# A lower bound that keeps the on-site repulsion, by freezing one spin at a time: 7 electrons in 6 orbitals of O=CHO···Cl···SiH₃ with Cl 1.72 Å from O2 and 4.31 Å from Si

The reacting complex O=CHO···Cl···SiH₃, with Cl 1.72 Å from O2 and 4.31 Å from Si, in a straight line. Bond lengths in Å: C–O4 1.19. We keep 7 electrons in 6 atom-centred combinations of ROHF/6-31G orbitals of the doublet, and freeze the other 50. They are 1 = p(Cl→O2), 2 = sp(O2→Cl), 3 = pz(O2), 4 = pz(C), 5 = pz(O4), 6 = sp(Si). Only the Coulomb integrals (pp|qq) and the larger exchange integrals (pq|pq) are kept, and the mean field of the others is included in h.

H = Σ h_pq E_pq + ½ Σ (pq|rs) (E_pq E_rs − δ_qr E_ps), where E_pq = a†_p↑ a_q↑ + a†_p↓ a_q↓. It is defined by these rounded integrals, in millihartree, with h_pq = h_qp and (pq|rs) = (qp|rs) = (rs|pq). Any others are zero.
h11 = −2192, h22 = −3357, h33 = −3147, h44 = −2202, h55 = −2130, h66 = −949, h12 = −281, h16 = 18, h26 = −9, h34 = −139, h35 = 21, h45 = −176
(11|11) = 588, (11|22) = 396, (11|33) = 337, (11|44) = 223, (11|55) = 201, (11|66) = 140, (22|22) = 906, (22|33) = 757, (22|44) = 340, (22|55) = 229, (22|66) = 100, (33|33) = 814, (33|44) = 348, (33|55) = 226, (33|66) = 96, (44|44) = 653, (44|55) = 373, (44|66) = 86, (55|55) = 821, (55|66) = 92, (66|66) = 395
(23|23) = 54

Proved bounds are rounded outwards, gaps and percentages come from the printed bounds, and a number after “at most” is rounded up. Means, estimates and other approximate numbers below are rounded one at a time, so a list of them can miss its exact total in the last digit, and one that shows as zero may just be small.

The aim is to bound the lowest energy E of 7 electrons from below, by an argument whose matrices have only one row for each orbital. Write n1 = E_11, T12 = E_12 + E_21 and so on, and |A|² = A†A.

## A trial state

For an upper bound use a Gutzwiller state ψ. Start from the determinant with these molecular orbitals, given as unnormalized combinations of orbitals 1 to 6:
two electrons in each of (33, 50, 0, 0, 0, 0), (0, 0, 50, 9, −4, 0) and (0, 0, 0, 11, 25, 0)
one up electron in (−1, 1, 0, 0, 0, 25)
Expand it in occupations of the original orbitals, and multiply each term by g_p for every doubly occupied p, with g = (0.9, 0.6, 0.65, 0.9, 0.45, 0.95).
Summing exactly over its 54 determinants gives, for the occupations and the main hops,
⟨n1⟩ ≈ 0.85, ⟨n2⟩ ≈ 1.15, ⟨n3⟩ ≈ 1.89, ⟨n4⟩ ≈ 0.80, ⟨n5⟩ ≈ 1.31, ⟨n6⟩ ≈ 1.00, ⟨T12⟩ ≈ 1.89, ⟨T23⟩ ≈ 0.00, ⟨T34⟩ ≈ 0.74, ⟨T45⟩ ≈ 1.68
The one-electron part of H has the mean −18112.58 and the repulsion 6735.12, both rounded up, so E ≤ −11377.4.

## Dropping the fluctuations

Measure the charges from round values near their means, δn = n − (0.9, 1.1, 1.9, 0.8, 1.3, 1), and let W = ½ Σ (pp|qq) δn_p δn_q, summed over all p and q. Each exchange integral contributes ½ (pq|pq)(T_pq² − n_p − n_q) to H. Centre its square in the same way, and let
X = 27 T23²
Then
H − W − X = −9010.485 − 301.2 n1 − 376 n2 − 230.2 n3 − 199.3 n4 − 220.6 n5 − 144.7 n6 − 281 T12 + 18 T16 − 9 T26 − 139 T34 + 21 T35 − 176 T45
Call the matrix of this one-electron operator F. Its eigenvalues, rounded down and checked exactly, are −622.2, −425.9, −247, −148.7, −51.1 and 22.7. The Coulomb matrix (pp|qq) is positive definite, so dropping W and X and filling the lowest levels gives Onsager's bound, E ≥ −9010.485 − 2·622.2 − 2·425.9 − 2·247 − 148.7 = −11749.385.

That is about 372.0 below the upper bound, and ⟨W⟩ in ψ accounts for 268.7 of it, because hopping keeps the charges fluctuating:
⟨δn1²⟩ ≈ 0.35, ⟨δn2²⟩ ≈ 0.35, ⟨δn3²⟩ ≈ 0.10, ⟨δn4²⟩ ≈ 0.34, ⟨δn5²⟩ ≈ 0.30, ⟨δn6²⟩ ≈ 0.00

## How much on-site repulsion can be kept

The next argument can handle on-site terms ½ u_p δn_p², so take as much of them out of W as leaves the rest a sum of squares. Then Σ u_p c_p² can't exceed Σ (pp|qq) c_p c_q for any charges c that add up to zero. The tightest limits from moving one charge between two orbitals, along with the tightest for each orbital, are
u1 + u2 ≤ 702, u1 + u3 ≤ 728, u1 + u6 ≤ 703, u2 + u3 ≤ 206, u4 + u5 ≤ 728
Each unit of u_p gains about ½ ⟨δn_p²⟩, and the estimates here use unrounded values. Equal values can go up to about 98, for an estimated gain of 71. By this estimate, it is better to spend where the fluctuation is largest for its coefficient in these limits. Within the limits from every possible c, we maximize a weighted sum of the √(u_p + ū), where ū is the limit for equal values. We try weighting by the fluctuations, and then by how fast each u_p raises the next argument's bound, and keep the u with the higher bound. Tuning numerically gives
u = (324, 124, 16, 288, 396, 0), with an estimated gain of 189.
With these values, the rest of W is smallest on a pattern of charges near c = (−3, 3, −2, 0, 1, 1), which gives the limit 9 u1 + 9 u2 + 4 u3 + u5 + u6 ≤ 4574.
The δn add up to zero, so eliminate δn6 from W′ = W − ½ Σ u_p δn_p² and complete the square in each of the others in turn. The weights are about 190, 88, 19, 15 and 3.0, all positive, so W′ ≥ 0, and dropping it leaves a Hubbard model.

## Freezing one spin at a time

Let z_p = n_p − 1 and s_pσ = 2 a†_pσ a_pσ − 1, which is ±1. Then ½ u_p z_p² = Δ_p (1 + s_p↑ s_p↓), with Δ = u/4. Following Langer and Mattis, give half of this interaction to each spin. The up electrons then move in a potential ±Δ_p that the down electrons set:
K↑ = Σ M_pq (a†_p↑ a_q↑ − ½ δ_pq), with M_pq = f_pq + δ_pq Δ_p s_p↓,
and likewise for K↓. Off the diagonal, f = F. On it, f_pp = F_pp − u_p z̄_p − μ − v_p, where z̄ = z − δn is roughly the mean of z, and μ is a chemical potential, which is tuned, and usually puts zero between the filled and empty eigenvalues of f, or near a half-filled one. The terms v_p z_p are held back to cancel ones that the squares will produce, so v is adjusted to match those, both before and after the squares are rounded. Take
Δ = (81, 31, 4, 72, 99, 0)
z̄ = (−0.1, 0.1, 0.9, −0.2, 0.3, 0)
μ = −149
v = (6.2, −9.4, −2.6, 12.3, −51.4, 0.3)
Then f has the diagonal (−126, −230, −93, −5, −139, 4). The constant gains tr F + Σ Δ + ½ Σ u z̄² + μ Σ z, and becomes −9010.485 − 1472 + 287 + 32.3 − 149 = −10312.185. So
H ≥ K↑ + K↓ − 10312.185 + 6.2 z1 − 9.4 z2 − 2.6 z3 + 12.3 z4 − 51.4 z5 + 0.3 z6

For two vectors χ and φ, let C = Σ χ_p a_p↑ and B = Σ (Mφ)_p a_p↑. The s_p↓ commute with every a_q↑, so B†B + BB† is just |Mφ|², and the terms with six fermion operators cancel between these two squares:
|wC + B|² + |wC† − B†|² = w² |χ|² + |Mφ|² + w ([C†, B] + [B†, C])
If the χ and φ run over dual bases, the commutators add up to 4K↑. Since s² = 1, |Mφ|² = φ·Qφ + 2 Σ Δ_p φ_p (fφ)_p s_p↓, where Q = f² + Δ². So, dividing by 4w and adding the two spins,
K↑ + K↓ ≥ −Σ (w |χ|² + φ·Qφ/w)/2 − Σ r_p z_p, with r_p = Δ_p Σ φ_p (fφ)_p/w,
where the unlabelled sums run over the basis, and each member has its own w > 0. Call the first sum the cost. The lower triangle of Q, rounded, is
1: 101722
2: 99874, 132903
3: 0, 0, 28427
4: 0, 0, 9926, 55506
5: 0, 0, 19592, 22425, 60539
6: 333, −3024, 0, 0, 0, 421

## Choosing the basis

The simplest choice makes χ = φ each orbital in turn, with w = √Q_pp. The cost is then about 319 + 365 + 169 + 236 + 246 + 21 = 1356, which would give about −11668 if the terms in z still cancelled. That wastes the off-diagonal part of Q. Replacing the basis vector φ⁽ᵏ⁾ by φ⁽ᵏ⁾ − x φ⁽ʲ⁾, and χ⁽ʲ⁾ by χ⁽ʲ⁾ + x χ⁽ᵏ⁾, keeps the bases dual. To second order it is best at x = Q_jk/(w_j (w_j + w_k)), where it gains Q_jk²/(2 w_j w_k (w_j + w_k)). These are the pairs with a Q_jk that is not rounded to zero, or the twelve largest if there are more, worked out from the unrounded Q.

| j, k | x | estimated gain |
| --- | --- | --- |
| 1, 2 | 0.46 | 62.8 |
| 1, 6 | 0.00 | 0.0 |
| 2, 6 | −0.02 | 1.6 |
| 3, 4 | 0.15 | 3.1 |
| 3, 5 | 0.28 | 11.2 |
| 4, 5 | 0.20 | 9.0 |

No basis can bring the cost below the trace of √Q, which is about 1234. That is reached when Σ w χχᵀ = √Q, so take the χ from completing squares in √Q, which to first order gives the x above. We choose the basis before the last adjustment of v, and so with a Q slightly different from the one shown. The dual vectors φ form a triangular matrix. Round it to one decimal, move entries below its diagonal by 0.1 where that lowers the cost, and drop those that gain almost nothing. The χ are then the exact duals of the φ, and are shown rounded. Each w is near √(φ·Qφ/|χ|²), and each cost (w |χ|² + φ·Qφ/w)/2 is rounded up.

| φ | χ | φ·Qφ | w | cost |
| --- | --- | --- | --- | --- |
| (1, 0, 0, 0, 0, 0) | (1, 0.6, 0, 0, 0, 0.04) | 101722 | 273 | 372.2 |
| (−0.6, 1, 0, 0, 0, 0) | (0, 1, 0, 0, 0, −0.1) | 49674 | 222 | 224 |
| (0, 0, 1, 0, 0, 0) | (0, 0, 1, 0.1, 0.32, 0) | 28427 | 160 | 177.9 |
| (0, 0, −0.1, 1, 0, 0) | (0, 0, 0, 1, 0.2, 0) | 53805 | 227 | 236.6 |
| (0, 0, −0.3, −0.2, 1, 0) | (0, 0, 0, 0, 1, 0) | 45784 | 214 | 214 |
| (−0.1, 0.1, 0, 0, 0, 1) | (0, 0, 0, 0, 0, 1) | 98.4 | 9.9 | 10 |

They give r ≈ (5.5, −9.8, −2.5, 11.8, −50.9, 0.0). Since |z_p| ≤ 1, what is left of Σ (v_p − r_p) z_p is at least −2.5. Hence
E ≥ −10312.185 − 372.2 − 224 − 177.9 − 236.6 − 214 − 10 − 2.5 = −11549.385
which closes 54% of the gap between Onsager's bound and the upper bound.

## Where the slack is

The lower bound is at most 172.0 below the upper bound. Evaluating each nonnegative part in ψ shows where that slack lies.

| part | slack |
| --- | --- |
| W′, the repulsion that was dropped | 79.8 |
| X, the exchange squares | 23.4 |
| the squares of the first row | 3.3 |
| the squares of the second row | 13.3 |
| the squares of the third row | 13.2 |
| the squares of the fourth row | 13.0 |
| the squares of the fifth row | 13.7 |
| the squares of the sixth row | 9.9 |
| rounding, and the leftover terms in z | 2.4 |

## Result

So, rounding outwards, −11549.4 ≤ E ≤ −11377.4 is proved for this Hamiltonian. The window is 172.0 millihartree wide. Diagonalizing in floating point gives E ≈ −11381.9, which isn't part of the proof.

# The same method for 7 electrons in 6 orbitals of O=CHO···Cl···SiH₃ with Cl 2.37 Å from O2 and 2.36 Å from Si

The reacting complex O=CHO···Cl···SiH₃, with Cl 2.37 Å from O2 and 2.36 Å from Si, in a straight line. Its heavy atoms lie in the xy plane. Bond lengths in Å: C–O4 1.19. We keep 7 electrons in 6 atom-centred combinations of ROHF/6-31G orbitals of the doublet, and freeze the other 50. They are 1 = sp(Cl→Si), 2 = sp(Si→Cl), 3 = pz(O2), 4 = pz(C), 5 = pz(O4), 6 = p(O2). Only the Coulomb integrals (pp|qq) and the larger exchange integrals (pq|pq) are kept, and the mean field of the others is included in h.

H = Σ h_pq E_pq + ½ Σ (pq|rs) (E_pq E_rs − δ_qr E_ps), where E_pq = a†_p↑ a_q↑ + a†_p↓ a_q↓. It is defined by these rounded integrals, in millihartree, with h_pq = h_qp and (pq|rs) = (qp|rs) = (rs|pq). Any others are zero.
h11 = −1920, h22 = −1202, h33 = −2921, h44 = −2141, h55 = −2104, h66 = −2927, h12 = −191, h16 = 76, h26 = −1, h34 = −139, h35 = 20, h45 = −175
(11|11) = 585, (11|22) = 296, (11|33) = 207, (11|44) = 158, (11|55) = 158, (11|66) = 218, (22|22) = 419, (22|33) = 122, (22|44) = 105, (22|55) = 111, (22|66) = 124, (33|33) = 811, (33|44) = 347, (33|55) = 226, (33|66) = 719, (44|44) = 654, (44|55) = 373, (44|66) = 345, (55|55) = 821, (55|66) = 234, (66|66) = 788
(36|36) = 40

The aim is to bound the lowest energy E of 7 electrons from below, by an argument whose matrices have only one row for each orbital.

## A trial state

For an upper bound use a Gutzwiller state ψ. Start from the determinant with these molecular orbitals, given as unnormalized combinations of orbitals 1 to 6:
two electrons in each of (50, 32, 0, 0, 0, −17), (0, 0, 50, 9, −5, 0) and (0, 0, 0, 11, 25, 0)
one up electron in (10, 11, 0, 0, 0, 50)
Expand it in occupations of the original orbitals, and multiply each term by g_p for every doubly occupied p, with g = (0.9, 0.7, 0.6, 0.9, 0.45, 0.4).
Summing exactly over its 81 determinants gives, for the occupations and the main hops,
⟨n1⟩ ≈ 1.40, ⟨n2⟩ ≈ 0.59, ⟨n3⟩ ≈ 1.86, ⟨n4⟩ ≈ 0.82, ⟨n5⟩ ≈ 1.32, ⟨n6⟩ ≈ 1.01, ⟨T12⟩ ≈ 1.77, ⟨T16⟩ ≈ −0.28, ⟨T34⟩ ≈ 0.81, ⟨T36⟩ ≈ 0.00, ⟨T45⟩ ≈ 1.66
The one-electron part of H has the mean −17093.9 and the repulsion 6430.5, both rounded up, so E ≤ −10663.4.

## Dropping the fluctuations

Measure the charges from round values near their means, δn = n − (1.4, 0.6, 1.9, 0.8, 1.3, 1), and let W = ½ Σ (pp|qq) δn_p δn_q, summed over all p and q. Each exchange integral contributes ½ (pq|pq)(T_pq² − n_p − n_q) to H. Centre its square in the same way, and let
X = 20 T36²
Then
H − W − X = −8748.92 − 272.8 n1 − 161.6 n2 − 152.2 n3 − 171.4 n4 − 197.6 n5 − 227.1 n6 − 191 T12 + 76 T16 − T26 − 139 T34 + 20 T35 − 175 T45
Its eigenvalues, rounded down and checked exactly, are −434.1, −391.3, −219.4, −189, −8.1 and 59. The Coulomb matrix (pp|qq) is positive definite, so dropping W and X and filling the lowest levels gives Onsager's bound, E ≥ −8748.92 − 2·434.1 − 2·391.3 − 2·219.4 − 189 = −11027.52.

That is about 364.1 below the upper bound, and ⟨W⟩ in ψ accounts for 231.2 of it, because hopping keeps the charges fluctuating:
⟨δn1²⟩ ≈ 0.35, ⟨δn2²⟩ ≈ 0.34, ⟨δn3²⟩ ≈ 0.13, ⟨δn4²⟩ ≈ 0.35, ⟨δn5²⟩ ≈ 0.30, ⟨δn6²⟩ ≈ 0.02

## How much on-site repulsion can be kept

The next argument can handle on-site terms ½ u_p δn_p², so take as much of them out of W as leaves the rest a sum of squares. Then Σ u_p c_p² can't exceed Σ (pp|qq) c_p c_q for any charges c that add up to zero. The tightest limits from moving one charge between two orbitals, along with the tightest for each orbital, are
u1 + u2 ≤ 412, u3 + u4 ≤ 771, u3 + u6 ≤ 161, u4 + u5 ≤ 729, u4 + u6 ≤ 752
Equal values can go up to about 80, for an estimated gain of 60. Tuning numerically gives
u = (236, 152, 76, 332, 296, 76), with an estimated gain of 176.
With these values, the rest of W is smallest on a pattern of charges near c = (−1, 1, −1, 0, 0, 1), which gives the limit u1 + u2 + u3 + u6 ≤ 555.
The δn add up to zero, so eliminate δn6 from W′ = W − ½ Σ u_p δn_p² and complete the square in each of the others in turn. The weights are about 313, 11, 1.8, 81 and 5.6, all positive, so W′ ≥ 0, and dropping it leaves a Hubbard model.

## Freezing one spin at a time

Take
Δ = (59, 38, 19, 83, 74, 19)
z̄ = (0.4, −0.4, 0.9, −0.2, 0.3, 0)
μ = −194
v = (−27.2, 19.2, −7.6, 16, −36.4, −10.1)
Then f has the diagonal (−146, 74, −19, 73, −56, −23). The constant gains tr F + Σ Δ + ½ Σ u z̄² + μ Σ z, and becomes −8748.92 − 1182.7 + 292 + 81.78 − 194 = −9751.84. So
H ≥ K↑ + K↓ − 9751.84 − 27.2 z1 + 19.2 z2 − 7.6 z3 + 16 z4 − 36.4 z5 − 10.1 z6

The lower triangle of Q, rounded, is
1: 67054
2: 13676, 43402
3: 0, 0, 20443
4: 0, 0, −11006, 62164
5: 0, 0, 22825, −5755, 39637
6: −12653, −14567, 0, 0, 0, 6667

## Choosing the basis

The simplest choice makes χ = φ each orbital in turn, with w = √Q_pp. The cost is then about 259 + 208 + 143 + 249 + 199 + 82 = 1140, which would give about −10892 if the terms in z still cancelled. That wastes the off-diagonal part of Q. These are the pairs with a Q_jk that is not rounded to zero, or the twelve largest if there are more, worked out from the unrounded Q.

| j, k | x | estimated gain |
| --- | --- | --- |
| 1, 2 | 0.11 | 3.7 |
| 1, 6 | −0.14 | 11.1 |
| 2, 6 | −0.24 | 21.5 |
| 3, 4 | −0.20 | 4.3 |
| 3, 5 | 0.47 | 26.8 |
| 4, 5 | −0.05 | 0.7 |

No basis can bring the cost below the trace of √Q, which is about 1052. That is reached when Σ w χχᵀ = √Q, so take the χ from completing squares in √Q, which to first order gives the x above.

| φ | χ | φ·Qφ | w | cost |
| --- | --- | --- | --- | --- |
| (1, 0, 0, 0, 0, 0) | (1, 0.1, 0, 0, 0, −0.13) | 67054 | 255 | 262.5 |
| (−0.1, 1, 0, 0, 0, 0) | (0, 1, 0, 0, 0, −0.3) | 41337 | 195 | 212.3 |
| (0, 0, 1, 0, 0, 0) | (0, 0, 1, −0.2, 0.6, 0) | 20443 | 121 | 169.2 |
| (0, 0, 0.2, 1, 0, 0) | (0, 0, 0, 1, 0, 0) | 58579 | 242 | 242.1 |
| (0, 0, −0.6, 0, 1, 0) | (0, 0, 0, 0, 1, 0) | 19606 | 140 | 140.1 |
| (0.1, 0.3, 0, 0, 0, 1) | (0, 0, 0, 0, 0, 1) | 793 | 28 | 28.2 |

They give r ≈ (−27.58, 19.00, −7.78, 15.50, −35.94, −10.65). Since |z_p| ≤ 1, what is left of Σ (v_p − r_p) z_p is at least −2.3. Hence
E ≥ −9751.84 − 262.5 − 212.3 − 169.2 − 242.1 − 140.1 − 28.2 − 2.3 = −10808.54
which closes 60% of the gap between Onsager's bound and the upper bound.

## Where the slack is

The lower bound is at most 145.2 below the upper bound.

| part | slack |
| --- | --- |
| W′, the repulsion that was dropped | 54.8 |
| X, the exchange squares | 19.8 |
| the squares of the first row | 6.7 |
| the squares of the second row | 3.8 |
| the squares of the third row | 28.6 |
| the squares of the fourth row | 11.8 |
| the squares of the fifth row | 8.1 |
| the squares of the sixth row | 8.7 |
| rounding, and the leftover terms in z | 2.6 |
| rounding of the total and of the rows above | 0.3 |

## Result

So, rounding outwards, −10808.6 ≤ E ≤ −10663.4 is proved for this Hamiltonian. The window is 145.2 millihartree wide. Diagonalizing in floating point gives E ≈ −10664.4, which isn't part of the proof.

# The same method for 7 electrons in 6 orbitals of O=CHO···Cl···SiH₃ with Cl 2.88 Å from O2 and 2.23 Å from Si

The reacting complex O=CHO···Cl···SiH₃, with Cl 2.88 Å from O2 and 2.23 Å from Si, in a straight line. Its heavy atoms lie in the xy plane. Bond lengths in Å: C–O4 1.19. We keep 7 electrons in 6 atom-centred combinations of ROHF/6-31G orbitals of the doublet, and freeze the other 50. They are 1 = sp(Cl→Si), 2 = sp(Si→Cl), 3 = pz(O2), 4 = pz(C), 5 = pz(O4), 6 = p(O2). Only the Coulomb integrals (pp|qq) and the larger exchange integrals (pq|pq) are kept, and the mean field of the others is included in h.

H = Σ h_pq E_pq + ½ Σ (pq|rs) (E_pq E_rs − δ_qr E_ps), where E_pq = a†_p↑ a_q↑ + a†_p↓ a_q↓. It is defined by these rounded integrals, in millihartree, with h_pq = h_qp and (pq|rs) = (qp|rs) = (rs|pq). Any others are zero.
h11 = −1844, h22 = −1189, h33 = −2868, h44 = −2111, h55 = −2081, h66 = −2873, h12 = −231, h16 = 33, h26 = −2, h34 = −138, h35 = 20, h45 = −175
(11|11) = 607, (11|22) = 314, (11|33) = 170, (11|44) = 137, (11|55) = 141, (11|66) = 175, (22|22) = 421, (22|33) = 111, (22|44) = 97, (22|55) = 103, (22|66) = 112, (33|33) = 812, (33|44) = 347, (33|55) = 225, (33|66) = 721, (44|44) = 655, (44|55) = 373, (44|66) = 345, (55|55) = 822, (55|66) = 235, (66|66) = 791
(36|36) = 40

The aim is to bound the lowest energy E of 7 electrons from below, by an argument whose matrices have only one row for each orbital.

## A trial state

For an upper bound use a Gutzwiller state ψ. Start from the determinant with these molecular orbitals, given as unnormalized combinations of orbitals 1 to 6:
two electrons in each of (50, 31, 0, 0, 0, −2), (0, 0, 50, 9, −5, 0) and (0, 0, 0, 11, 25, 0)
one up electron in (1, 2, 0, 0, 0, 50)
Expand it in occupations of the original orbitals, and multiply each term by g_p for every doubly occupied p, with g = (0.9, 0.8, 0.6, 0.9, 0.45, 0.95).
Summing exactly over its 81 determinants gives, for the occupations and the main hops,
⟨n1⟩ ≈ 1.43, ⟨n2⟩ ≈ 0.57, ⟨n3⟩ ≈ 1.86, ⟨n4⟩ ≈ 0.82, ⟨n5⟩ ≈ 1.32, ⟨n6⟩ ≈ 1.00, ⟨T12⟩ ≈ 1.79, ⟨T34⟩ ≈ 0.81, ⟨T36⟩ ≈ 0.00, ⟨T45⟩ ≈ 1.66
The one-electron part of H has the mean −16827.4 and the repulsion 6204.3, both rounded up, so E ≤ −10623.1.

## Dropping the fluctuations

Measure the charges from round values near their means, δn = n − (1.4, 0.6, 1.9, 0.8, 1.3, 1), and let W = ½ Σ (pp|qq) δn_p δn_q, summed over all p and q. Each exchange integral contributes ½ (pq|pq)(T_pq² − n_p − n_q) to H. Centre its square in the same way, and let
X = 20 T36²
Then
H − W − X = −8550.16 − 318.4 n1 − 172.9 n2 − 155.5 n3 − 175.3 n4 − 203.3 n5 − 233.9 n6 − 231 T12 + 33 T16 − 2 T26 − 138 T34 + 20 T35 − 175 T45
Its eigenvalues, rounded down and checked exactly, are −490.4, −395.3, −233.4, −193, −1.6 and 54.1. The Coulomb matrix (pp|qq) is positive definite, so dropping W and X and filling the lowest levels gives Onsager's bound, E ≥ −8550.16 − 2·490.4 − 2·395.3 − 2·233.4 − 193 = −10981.36.

That is about 358.3 below the upper bound, and ⟨W⟩ in ψ accounts for 225.7 of it, because hopping keeps the charges fluctuating:
⟨δn1²⟩ ≈ 0.36, ⟨δn2²⟩ ≈ 0.36, ⟨δn3²⟩ ≈ 0.13, ⟨δn4²⟩ ≈ 0.35, ⟨δn5²⟩ ≈ 0.30, ⟨δn6²⟩ ≈ 0.00

## How much on-site repulsion can be kept

The next argument can handle on-site terms ½ u_p δn_p², so take as much of them out of W as leaves the rest a sum of squares. Then Σ u_p c_p² can't exceed Σ (pp|qq) c_p c_q for any charges c that add up to zero. The tightest limits from moving one charge between two orbitals, along with the tightest for each orbital, are
u1 + u2 ≤ 400, u3 + u4 ≤ 773, u3 + u6 ≤ 161, u4 + u5 ≤ 731, u4 + u6 ≤ 756
Equal values can go up to about 80, for an estimated gain of 60. Tuning numerically gives
u = (232, 152, 72, 336, 284, 80), with an estimated gain of 176.
With these values, the rest of W is smallest on a pattern of charges near c = (1, −1, −3, 3, −2, 2), which gives the limit u1 + u2 + 9 u3 + 9 u4 + 4 u5 + 4 u6 ≤ 5627.
The δn add up to zero, so eliminate δn6 from W′ = W − ½ Σ u_p δn_p² and complete the square in each of the others in turn. The weights are about 368, 8.0, 3.8, 79 and 7.0, all positive, so W′ ≥ 0, and dropping it leaves a Hubbard model.

## Freezing one spin at a time

Take
Δ = (58, 38, 18, 84, 71, 20)
z̄ = (0.4, −0.4, 0.9, −0.2, 0.3, 0)
μ = −205
v = (−29.2, 16.9, −7.3, 14.9, −35.5, −11.9)
Then f has the diagonal (−177, 76, −8, 82, −48, −17). The constant gains tr F + Σ Δ + ½ Σ u z̄² + μ Σ z, and becomes −8550.16 − 1259.3 + 289 + 79.38 − 205 = −9646.08. So
H ≥ K↑ + K↓ − 9646.08 − 29.2 z1 + 16.9 z2 − 7.3 z3 + 14.9 z4 − 35.5 z5 − 11.9 z6

The lower triangle of Q, rounded, is
1: 89143
2: 23265, 60585
3: 0, 0, 19832
4: 0, 0, −13712, 63449
5: 0, 0, 23030, −8710, 38370
6: −5940, −7741, 0, 0, 0, 1782

## Choosing the basis

The simplest choice makes χ = φ each orbital in turn, with w = √Q_pp. The cost is then about 299 + 246 + 141 + 252 + 196 + 42 = 1176, which would give about −10822 if the terms in z still cancelled. That wastes the off-diagonal part of Q. These are the pairs with a Q_jk that is not rounded to zero, or the twelve largest if there are more, worked out from the unrounded Q.

| j, k | x | estimated gain |
| --- | --- | --- |
| 1, 2 | 0.14 | 6.8 |
| 1, 6 | −0.06 | 4.1 |
| 2, 6 | −0.11 | 10.0 |
| 3, 4 | −0.25 | 6.7 |
| 3, 5 | 0.49 | 28.6 |
| 4, 5 | −0.08 | 1.7 |

No basis can bring the cost below the trace of √Q, which is about 1107. That is reached when Σ w χχᵀ = √Q, so take the χ from completing squares in √Q, which to first order gives the x above.

| φ | χ | φ·Qφ | w | cost |
| --- | --- | --- | --- | --- |
| (1, 0, 0, 0, 0, 0) | (1, 0.1, 0, 0, 0, −0.01) | 89143 | 297 | 300.1 |
| (−0.1, 1, 0, 0, 0, 0) | (0, 1, 0, 0, 0, −0.1) | 56823 | 237 | 239.6 |
| (0, 0, 1, 0, 0, 0) | (0, 0, 1, −0.3, 0.7, 0) | 19832 | 112 | 177.1 |
| (0, 0, 0.3, 1, 0, 0) | (0, 0, 0, 1, 0, 0) | 57007 | 239 | 238.8 |
| (0, 0, −0.7, 0, 1, 0) | (0, 0, 0, 0, 1, 0) | 15846 | 126 | 125.9 |
| (0, 0.1, 0, 0, 0, 1) | (0, 0, 0, 0, 0, 1) | 840 | 29 | 29 |

They give r ≈ (−29.35, 16.62, −7.02, 14.27, −34.94, −11.86). Since |z_p| ≤ 1, what is left of Σ (v_p − r_p) z_p is at least −2. Hence
E ≥ −9646.08 − 300.1 − 239.6 − 177.1 − 238.8 − 125.9 − 29 − 2 = −10758.58
which closes 62% of the gap between Onsager's bound and the upper bound.

## Where the slack is

The lower bound is at most 135.5 below the upper bound.

| part | slack |
| --- | --- |
| W′, the repulsion that was dropped | 49.8 |
| X, the exchange squares | 20.0 |
| the squares of the first row | 3.1 |
| the squares of the second row | 1.6 |
| the squares of the third row | 29.5 |
| the squares of the fourth row | 11.8 |
| the squares of the fifth row | 9.8 |
| the squares of the sixth row | 8.3 |
| rounding, and the leftover terms in z | 1.6 |

## Result

So, rounding outwards, −10758.6 ≤ E ≤ −10623.1 is proved for this Hamiltonian. The window is 135.5 millihartree wide. Diagonalizing in floating point gives E ≈ −10623.8, which isn't part of the proof.